Quenched free energy of a disordered Widom–Rowlinson chain

Two species share an infinite chain, one particle to a site, and unlike ones may not be neighbours. A step adds a site, with weight u or v for a particle of the first or second species, or w if it is empty. Steps are independently of type A with (u, v, w) = (2, 1, 1), B with (u, v, w) = (1, 1, 2) or C with (u, v, w) = (1, 2, 1), equally likely. Bound γ = lim ⟨ln Z⟩/N = −βf per step.

Bounds are rounded outwards (lower ones down, upper ones up), and the gaps between them come from the printed numbers.

The state is the last site: empty, first or second species. From the old state (row) to the new (column), the transfer matrices are A = [1 2 1; 1 2 0; 1 0 1], B = [2 1 1; 2 1 0; 2 0 1] and C = [1 1 2; 1 1 0; 1 0 2].

By Jensen, averaging Z itself bounds γ from above: (1/3)A + (1/3)B + (1/3)C = [4 4 4; 4 4 0; 4 0 4]/3 has the characteristic polynomial 27λ³ − 108λ² + 48λ + 64 and top eigenvalue (4 + 4√2)/3 ≈ 3.2190, so γ ≤ 1.1691. Multiplying each type's matrix by some c > 0 only adds ⟨ln c⟩ to γ, but can improve this annealed bound (Morita). Annealing shifts the types' frequencies to 0.3125, 0.3750 and 0.3125, and c = (6, 5, 6) counters that. It gives [22 23 23; 22 23 0; 22 0 23]/3, with eigenvalue (45 + √4049)/6 ≈ 18.1053, and subtracting (1/3) ln 6 + (1/3) ln 5 + (1/3) ln 6 leaves γ ≤ 1.1653. Such weights on runs of 2 and 3 steps give 1.164920 and 1.164877. From below, ln Z is convex in the entries' logarithms, so each entry may be replaced by its geometric mean: [1.2599 1.2599 1.2599; 1.2599 1.2599 0; 1.2599 0 1.2599] has eigenvalue 3.0417, and γ ≥ 1.1124.

End the product of matrices with the column e = (3, 2, 2), which doesn't change γ. A step M after the k steps W multiplies Z by a weighted mean of the ratios of WMe's components to We's, whatever came earlier. So the mean logarithms of the least and greatest ratio bound γ.
k = 0: Ae = (9, 7, 5): 5/2 to 7/2; Be = (10, 8, 8): 10/3 to 4; Ce = (9, 5, 7): 5/2 to 7/2. So (2/3) ln(5/2) + (1/3) ln(10/3) ≤ γ ≤ (2/3) ln(7/2) + (1/3) ln 4, or 1.012 ≤ γ ≤ 1.298.
k = 1: AAe = (28, 23, 14): 14/5 to 23/7; ABe = (34, 26, 18): 18/5 to 34/9; ACe = (26, 19, 16): 19/7 to 16/5; BAe = (30, 25, 23): 23/8 to 25/8; BBe = (36, 28, 28): 7/2 to 18/5; BCe = (30, 23, 25): 23/8 to 25/8; CAe = (26, 16, 19): 19/7 to 16/5; CBe = (34, 18, 26): 18/5 to 34/9; CCe = (28, 14, 23): 14/5 to 23/7. So 1.109 ≤ γ ≤ 1.214.
k = 2: AAAe = (88, 74, 42): 3 to 74/23; AABe = (104, 86, 52): 26/7 to 86/23; AACe = (80, 64, 42): 64/23 to 3; ABAe = (103, 80, 53): 53/18 to 40/13; ABBe = (120, 92, 64): 60/17 to 32/9; ABCe = (101, 76, 55): 38/13 to 55/18; ACAe = (77, 58, 45): 45/16 to 58/19; ACBe = (96, 70, 60): 70/19 to 15/4; ACCe = (79, 56, 51): 56/19 to 51/16; BAAe = (93, 79, 70): 70/23 to 79/25; BABe = (112, 94, 86): 56/15 to 94/25; BACe = (87, 71, 68): 71/25 to 68/23; BBAe = (108, 85, 83): 83/28 to 85/28; BBBe = (128, 100, 100): 32/9 to 25/7; BBCe = (108, 83, 85): 83/28 to 85/28; BCAe = (87, 68, 71): 71/25 to 68/23; BCBe = (112, 86, 94): 56/15 to 94/25; BCCe = (93, 70, 79): 70/23 to 79/25; CAAe = (79, 51, 56): 56/19 to 51/16; CABe = (96, 60, 70): 70/19 to 15/4; CACe = (77, 45, 58): 45/16 to 58/19; CBAe = (101, 55, 76): 38/13 to 55/18; CBBe = (120, 64, 92): 60/17 to 32/9; CBCe = (103, 53, 80): 53/18 to 40/13; CCAe = (80, 42, 64): 64/23 to 3; CCBe = (104, 52, 86): 26/7 to 86/23; CCCe = (88, 42, 74): 3 to 74/23. So 1.145 ≤ γ ≤ 1.186.

Gaps are relative to the plain annealed bound's excess over the last row's midpoint, 0.0042.
k | sequences | γ ≥ | γ ≤ | gap | time
2 | 27 | 1.145 | 1.186 | 976% | <0.01 s
3 | 81 | 1.156 | 1.173 | 405% | <0.01 s
4 | 243 | 1.1616 | 1.1681 | 155% | <0.01 s
5 | 729 | 1.1635 | 1.1662 | 64% | <0.01 s
6 | 2,187 | 1.1643 | 1.1654 | 26% | 0.01 s
7 | 6,561 | 1.16465 | 1.16508 | 10% | 0.04 s
8 | 19,683 | 1.16478 | 1.16496 | 4.3% | 0.1 s
10 | 177,147 | 1.164854 | 1.164882 | 0.67% | 1 s

The periodic chain ABC = [13 11 20; 10 9 14; 7 5 12] grows at 1.1562 per step, below γ. Long pure stretches, with eigenvalues 3.1701, (3 + √17)/2 and 3.1701, give 1.1926, above γ.